Weighted Anderson clusters for the spin-(½, 3/2) Heisenberg chain with three-site exchange

Each cell n ∈ ℤ has spins aₙ and bₙ of lengths ½ and 3/2 (ħ = 1), and

H = Σₙ [aₙ·bₙ + bₙ·aₙ₊₁ − 0.25 {aₙ·bₙ, bₙ·aₙ₊₁}],

where braces are an anticommutator. Bound the ground-state energy per cell, e, by sharing each coupling among its copies in a finite cluster, equally and then optimally.

Gaps come from the printed, rounded bounds.

If the translates of K add up to H, then e is at least K's lowest level. All bounds are verified and rounded outwards. On the consecutive sites a₁, b₁, a₂, equal shares give

K = a₁·b₁ + b₁·a₂ − (1/4) {a₁·b₁, b₁·a₂}.

The sectors of K begin at −3.28125 for total spin ½ (1 multiplet), −0.65625 for 3/2 (2) and 1.21875 for 5/2 (1). So e ≥ −3.28125.

On the consecutive sites a₁, b₁, a₂, b₂ (written a₁…b₂), equal shares give

K = (1/2) (a₁·b₁ + a₂·b₂) + b₁·a₂ − (1/4) {a₁·b₁, b₁·a₂}.

For total spin 2, with a₁ + b₁ and a₁ + b₁ + a₂ of lengths (1, ½), (1, 3/2), (2, 3/2) or (2, 5/2), the matrix is [[−89/32, 1/2, 0, 0], [1/2, 17/64, 9√15/64, 0], [0, 9√15/64, −81/320, √21/10], [0, 0, √21/10, 83/160]]. The sectors of K begin at −0.65625 for total spin 0 (2 multiplets), −2.508 for 1 (4), −2.8642 for 2 (4), −0.876 for 3 (3) and 1.21875 for 4 (1). So e ≥ −2.865.

The lowest multiplet has ⟨a₁·b₁⟩ = −1.25 and ⟨a₂·b₂⟩ = −0.57. To first order, moving part of a positive coupling to a copy with a higher mean raises the level. Optimizing and rounding gives

K = −0.4 a₁·b₁ + 1.4 a₂·b₂ + b₁·a₂ − 0.25 {a₁·b₁, b₁·a₂}.

The sectors of K begin at −0.65625 for total spin 0, −1.852 for 1, −2.484 for 2, −2.435 for 3 and 1.21875 for 4. So e ≥ −2.484.

Matrix-product states of bond dimension χ give e ≤ −2.426 (χ = 2), −2.4306 (χ = 4) and −2.4308 (χ = 8 to 48). For 8 of the 13 clusters tried, picked by their results, the table has the lower bound with equal shares, that level's total spin, and the bound with optimized shares. A gap is the distance to −2.4308 as a fraction of |e| ≈ 2.4308.

cluster | spins | states | equal shares | total spin | gap | optimized | gap | time
a₁b₁a₂ | 3 | 16 | −3.28125 | ½ | 35% | −3.28125 | 35% | 0.02 s
a₁…b₂ | 4 | 64 | −2.865 | 2 | 18% | −2.484 | 2.2% | 0.03 s
b₁…b₃ | 5 | 256 | −2.549 | 7/2 | 4.9% | −2.465 | 1.4% | 0.04 s
a₁…b₃ | 6 | 512 | −2.623 | 3 | 7.9% | −2.453 | 0.91% | 0.1 s
b₁…b₄ | 7 | 2048 | −2.475 | 9/2 | 1.8% | −2.445 | 0.58% | 0.2 s
a₁…b₄ | 8 | 4096 | −2.561 | 4 | 5.4% | −2.443 | 0.50% | 0.5 s
a₁…a₅ | 9 | 8192 | −2.609 | 7/2 | 7.3% | −2.4402 | 0.39% | 1 s
b₁…b₅ | 9 | 16384 | −2.460 | 11/2 | 1.2% | −2.4387 | 0.32% | 7 s

So −2.4387 ≤ e ≤ −2.4308. The lower bound comes from the row b₁…b₅, whose shares are listed below. Optimized, a₁…b₃ already beats the −2.460 of nine spins with equal shares. On b₁…b₄ optimizing gains 0.030. With the rest kept equal, reweighting aₙ·bₙ and bₙ·aₙ₊₁ alone recovers over 99.9% of the unrounded gain; {aₙ·bₙ, bₙ·aₙ₊₁} alone, under 0.1%.

On b₁…b₅, the rounded shares below, listed from left to right, prove e ≥ −2.4387. At the optimum, some state of the lowest level gives all copies of a term one mean. The means are uncertified.

term | copies' means at equal shares | new shares | common mean at the optimum | trial state
aₙ·bₙ | −1.10, −0.95, −1.00, −0.86 | 0, 0.43, 0.47, 0.1 | −0.983 | −0.980
bₙ·aₙ₊₁ | −0.86, −1.00, −0.95, −1.10 | 0.1, 0.47, 0.43, 0 | −0.982 | −0.980
{aₙ·bₙ, bₙ·aₙ₊₁} | 2.15, 1.81, 2.15 | −0.07, −0.11, −0.07 | 1.894 | 1.882

Periodic rings have the uncertified energies per cell −2.4346 for 3 cells (inside [−2.4387, −2.4308]), −2.4315 for 4 (inside) and −2.4309 for 5 (inside).

With coupling J on {aₙ·bₙ, bₙ·aₙ₊₁}, the cluster a₁…b₂ has these rounded best shares. The upper bounds use χ ≤ 16.

J | equal-share bound | shares of aₙ·bₙ | e ≥ | e ≤
−0.125 | −2.494 | −0.2, 1.2 | −2.237 | −2.197
−0.375 | −3.242 | −0.5, 1.5 | −2.751 | −2.667
−0.5 | −3.623 | −0.75, 1.75 | −3.009 | −2.905
−0.75 | −4.391 | −1, 2 | −3.559 | −3.386